Sturmian bounds for BeHeH₃⁸⁺ as a piece of the square lattice

Nuclei 1–5, of charges 2, 4, 1, 1, 1, are fixed in the xy plane at (0,0), (0,1), (0,2), (1,1) and (2,1), in units of 0.8. An electron in ℝ³, at distances r₁, …, r₅ from them, has H = −½Δ − 2/r₁ − 4/r₂ − 1/r₃ − 1/r₄ − 1/r₅ in atomic units. We enclose its ground energy E.

Bounds are rounded outwards (lower ones down, upper ones up), and the ratios Mv/v up for E's lower bound and down for its upper one. Gaps and percentages of −E come from the printed bounds.

The point group is Cs, and no two sites are equivalent. The table gives the distances Rᵢⱼ, the potential of the other charges Zⱼ, and ⟨H⟩ (rounded up) in each nucleus's own 1s orbital. Distances, overlaps and matrices are shown rounded, but used unrounded.
site | to 1 | to 2 | to 3 | to 4 | to 5 | Σ Zⱼ/Rᵢⱼ | 1s energy
1 | 0 | 0.8 | 1.6 | 1.13 | 1.79 | 7.07 | −8.50
2 | 0.8 | 0 | 0.8 | 0.8 | 1.6 | 5.63 | −13.5
3 | 1.6 | 0.8 | 0 | 1.13 | 1.79 | 7.69 | −6.00
4 | 1.13 | 0.8 | 1.13 | 0 | 0.8 | 8.90 | −6.54
5 | 1.79 | 1.6 | 1.79 | 0.8 | 0 | 5.43 | −5.07
Site 2 gives E ≤ −13.5, and merging all 9 units of charge gives E ≥ −40.5.

In the inner product of −½Δ + k²/2, k/rᵢ = Σₙ Pᵢₙ/n, where Pᵢₙ projects on the n² Sturmians of shell n about site i (hydrogen orbitals, all with exponent k). So H ≥ −k²/2 exactly when K = Σ ZᵢPᵢₙ/n is at most k (Birman–Schwinger). Past shell N, replacing 1/n by 1/(N+1) raises K and gives a lower bound on E, while replacing it by 0 gives an upper bound. As Σₙ Pᵢₙ = 1, either leaves a finite matrix.

For N = 1, K ≤ 4.5 + ½Σ ZᵢPᵢ₁, and that sum's nonzero eigenvalues are those of Mᵢⱼ = S(Rᵢⱼ)Zⱼ, with the overlap S(R) = (1+kR)e^(−kR). For a positive v, the top one lies between the least and greatest (Mv)ᵢ/vᵢ (Collatz–Wielandt). At k = 6.6, S(0.8) = 0.032, S(1.13) = 0.0048 and the rest are under 0.0005. Here are M and a v:
M | 1 | 2 | 3 | 4 | 5 | v | Mv/v
1 | 2 | 0.128 | <0.001 | 0.005 | <0.001 | 1 | 2.134
2 | 0.064 | 4 | 0.032 | 0.032 | <0.001 | 1 | 4.129
3 | 0.001 | 0.128 | 1 | 0.005 | <0.001 | 1 | 1.134
4 | 0.010 | 0.128 | 0.005 | 1 | 0.032 | 1 | 1.175
5 | <0.001 | 0.001 | <0.001 | 0.032 | 1 | 1 | 1.034
So K ≤ 4.5 + 4.129/2 ≤ 6.6, and E ≥ −21.78.
For the upper bound, K ≥ Σ ZᵢPᵢ₁. At k = 4.1, S(0.8) = 0.161, S(1.13) = 0.055, S(1.6) = 0.011 and S(1.79) = 0.0054. Here are M and a v:
M | 1 | 2 | 3 | 4 | 5 | v | Mv/v
1 | 2 | 0.644 | 0.011 | 0.055 | 0.005 | 1 | 5.286
2 | 0.322 | 4 | 0.161 | 0.161 | 0.011 | 5 | 4.128
3 | 0.021 | 0.644 | 1 | 0.055 | 0.005 | 1 | 4.296
4 | 0.109 | 0.644 | 0.055 | 1 | 0.161 | 1 | 4.384
5 | 0.011 | 0.043 | 0.005 | 0.161 | 1 | 0 | –
So K reaches 4.128 ≥ 4.1, and E ≤ −8.405.

More shells, with k tuned, give these bounds in interval arithmetic. Only functions invariant under Cs are needed, as the ground state is positive.
N | functions | tail 9/(N+1) | lower | upper | gap/(−E) | time
1 | 5 | 9/2 | −21.2 | −8.6 | 93% | 20 ms
2 | 20 | 3 | −16.4 | −10.2 | 46% | 10 ms
3 | 50 | 9/4 | −14.9 | −11.8 | 23% | 20 ms
4 | 100 | 9/5 | −14.3 | −12.7 | 12% | 20 ms
6 | 280 | 9/7 | −13.89 | −13.32 | 4.2% | 60 ms
8 | 600 | 1 | −13.78 | −13.50 | 2.1% | 0.3 s
12 | 1820 | 9/13 | −13.713 | −13.615 | 0.72% | 3.1 s
From N = 8 to 12 the gap falls like N^−2.6. The upper bound passes site 2's −13.5 by N = 12. An uncertified Ritz calculation in 278 Gaussians gives −13.675.

A cut only misprices the weight beyond it. Here, uncertified, are the N = 12 trial state's weights ⟨Pᵢₙ⟩ in percent, the Gaussians' ⟨1/rᵢ⟩ = −∂E/∂Zᵢ, and the same derivative of the N = 2 lower bound.
site | n=1 | 2 | 3 | 4 | 5 | 6 | 7 | 8 | n>8 | ⟨1/rᵢ⟩ | at N=2
1 | 4.0 | 16.6 | 33.2 | 22.0 | 7.6 | 4.7 | 2.8 | 1.7 | 7.4 | 1.32 | 1.92
2 | 91.3 | 7.9 | 0.6 | 0.1 | 0.1 | <0.1 | <0.1 | <0.1 | <0.1 | 3.97 | 5.39
3 | 1.8 | 13.1 | 33.0 | 26.1 | 9.1 | 4.9 | 2.8 | 1.7 | 7.5 | 1.21 | 1.88
4 | 2.7 | 16.2 | 35.1 | 22.4 | 7.1 | 4.6 | 2.7 | 1.7 | 7.5 | 1.29 | 1.89
5 | <0.1 | 0.2 | 1.9 | 9.0 | 21.1 | 22.4 | 11.4 | 7.7 | 26.3 | 0.636 | 1.80
So ⟨−½Δ⟩ ≈ −13.68 + 2×1.32 + 4×3.97 + 1.21 + 1.29 + 0.636 ≈ 8.0. Cutting only some sites from 8 shells to 2 drops the lower bound from −13.78 to −14.54 for {5} (5.6% of −E), −14.45 for {1} (4.9%), −14.11 for {3} (2.4%), −14.09 for {4} (2.3%) and −13.79 for {2} (0.073%).

Taking one nucleus away, with the others fixed, releases its repulsion less the rise in E:
removed | N | new E | repulsion lost | net energy released
1 | 10 | [−11.22, −11.08] | [14.135, 14.136] | [11.50, 11.75]
2 | 10 | [−4.333, −4.314] | 22.5 | [13.10, 13.22]
3 | 10 | [−12.54, −12.39] | [7.692, 7.693] | [6.36, 6.62]
4 | 10 | [−12.47, −12.32] | [8.901, 8.902] | [7.50, 7.76]
5 | 10 | [−13.076, −12.986] | [5.427, 5.428] | [4.70, 4.89]
Losing nucleus 2 provably releases most among these.